Bounds on the magnetization of the Kondo lattice model on the chain at n = 2/3

Spin-½ electrons move on an infinite one-dimensional lattice. Each site i also has a localized spin ½, labelled i′. The bonds are j–(j+1). Each site has two bonds.

  H = −Σ_bonds t T_ij + Σ_sites J_K S_i·S_i′,

with T_ij = Σ_σ (c†_iσ c_jσ + h.c.), n_i = n_i↑ + n_i↓ and S_i the spin at i. Here t = 1 and J_K = 6. There are n = 2/3 electrons per site. Let m be twice the total Sᶻ per site, and e(m) the lowest energy per site at that m. How large can m be in a ground state, with and without a field term −b m?

Bounds are rounded outwards (lower ones down, upper ones up), the lines' intercepts down and trial values Φ up. Percentages come from the printed numbers, and the percentage of saturation is rounded up.

Lower bounds come from Anderson's argument. In a symmetry-averaged state equivalent terms have equal means, so one cell of H − μ Σ n_i − 2bSᶻ has the same mean as any cluster operator h with the same total coefficient for each type of term. That mean is at least the lowest level of h over all particle numbers. The coefficients are optimized on the sites 0 1 2, and then on 0 1 2 3 4, there with T_ij and S_i·S_j allowed on further pairs, in 5 s a point. Upper bounds are from matrix-product states of bond dimension up to 56. The gap between the two is given relative to the energy 0.371 that the lowest trial state gains over uncorrelated sites, filled at random so as to minimize just the on-site terms. These have energy −3.000.

At m = 1/3, with sites numbered from 1 as listed, the coefficients on three sites, at μ = −2.1 and b = 2.1, round to
  h = −(T_12 + T_23)/2 + 2.72(S_1·S_1′ + S_3·S_3′)/2 + 3.28 S_2·S_2′ + 0.85(n_1 + n_3)/2 + 1.25 n_2 − 2.29(Sᶻ_1 + Sᶻ_3)/2 − 1.91 Sᶻ_2 − 2.32(Sᶻ_1′ + Sᶻ_3′)/2 − 1.88 Sᶻ_2′.
With 0, 1, 2, … electrons the lowest levels are about −2.10, −2.742, −2.763, −2.56, −1.74, −0.83, 2.10. The proved minimum gives e ≥ −2.7632 − 2.1 × 2/3 + 2.1 × 1/3 ≥ −3.464.

At m = 13/9, the coefficients on three sites, at μ = −1.46 and b = 3.29, round to
  h = −(T_12 + T_23)/2 + 1.28(S_1·S_1′ + S_3·S_3′)/2 + 4.72 S_2·S_2′ + 0.63(n_1 + n_3)/2 + 0.83 n_2 − 1.91(Sᶻ_1 + Sᶻ_3)/2 − 4.67 Sᶻ_2 − 1.39(Sᶻ_1′ + Sᶻ_3′)/2 − 5.19 Sᶻ_2′.
The levels are about −3.29, −4.179, −4.182, −4.11, −3.51, −2.66, −0.37. The proved minimum gives e ≥ −4.1816 − 1.46 × 2/3 + 3.29 × 13/9 ≥ −0.403.

The table's other lower bounds, including all those on 5 sites, come from separate certificates that are not shown. Unless stated otherwise, what follows uses the better lower bound in each row. Full polarization is m = 5/3. Each certificate holds at every m, as a line of slope b below e(m).
m | lower bound, 3 sites | lower bound, 5 sites | upper bound | gap | the better bound's line
0 | −3.466 | −3.397 | −3.371 | 7.0% | −3.397
1/3 | −3.464 | −3.396 | −3.371 | 6.7% | −3.784 + 1.163m
2/3 | −2.656 | −2.575 | −2.535 | 11% | −4.238 + 2.494m
1 | −1.838 | −1.699 | −1.654 | 12% | −4.459 + 2.76m
4/3 | −0.767 | −0.704 | −0.662 | 11% | −5.018 + 3.235m
13/9 | −0.403 | −0.342 | −0.303 | 11% | −5.085 + 3.283m
5/3 | 0.333 | 0.422 | 0.449 | 7.3% | –
At full polarization any large enough b will do, so no line is listed.

Without a field, no line may lie above a trial energy at the ground state's m. Here the state with m = 0 reaches −3.371, so m ≤ (−3.371 + 4.238)/2.494 ≤ 0.35. That is 21% of saturation at most. By convexity and spin reversal e(0) is the minimum, so full polarization costs at least 0.422 + 3.371 = 3.793 and at most 0.449 + 3.397 = 3.846 per site. To beat the state with m = 13/9, saturation needs b ≥ (0.422 + 0.303)/(2/9) ≥ 3.262.

In a field, m minimizes e − bm. A line a + sm and a trial value Φ of e − bm then require a + (s − b)m ≤ Φ.
  At b = 0.7 the state with m = 1/3 reaches −3.604, so m ≥ (−3.604 + 3.397)/(0 − 0.7) ≥ 0.29 and m ≤ (−3.604 + 4.238)/(2.494 − 0.7) ≤ 0.36.
  At b = 1.3 the state with m = 1/3 reaches −3.804, so m ≥ (−3.804 + 3.397)/(0 − 1.3) ≥ 0.31 and m ≤ (−3.804 + 4.238)/(2.494 − 1.3) ≤ 0.37.
  At b = 2 the state with m = 1/3 reaches −4.037, so m ≥ (−4.037 + 3.397)/(0 − 2) ≥ 0.32 and m ≤ (−4.037 + 4.238)/(2.494 − 2) ≤ 0.41.
  At b = 2.6 the state with m = 2/3 reaches −4.268, so m ≥ (−4.268 + 3.784)/(1.163 − 2.6) ≥ 0.33 and m ≤ (−4.268 + 5.018)/(3.235 − 2.6) ≤ 1.19.

Convexity also brackets the field that holds a given m between chords (lower limits under 0.01 are left out):
  m = 1/3: b ≤ (−2.535 + 3.396)/(1/3) ≤ 2.59
  m = 2/3: b ≥ (−2.575 + 3.371)/(1/3) ≥ 2.38 and b ≤ (−1.654 + 2.575)/(1/3) ≤ 2.77
  m = 1: b ≥ (−1.699 + 3.371)/(2/3) ≥ 2.50 and b ≤ (−0.662 + 1.699)/(1/3) ≤ 3.12
  m = 4/3: b ≥ (−0.704 + 1.654)/(1/3) ≥ 2.85 and b ≤ (0.449 + 0.704)/(1/3) ≤ 3.46
  m = 13/9: b ≥ (−0.342 + 1.654)/(4/9) ≥ 2.95 and b ≤ (0.449 + 0.342)/(2/9) ≤ 3.56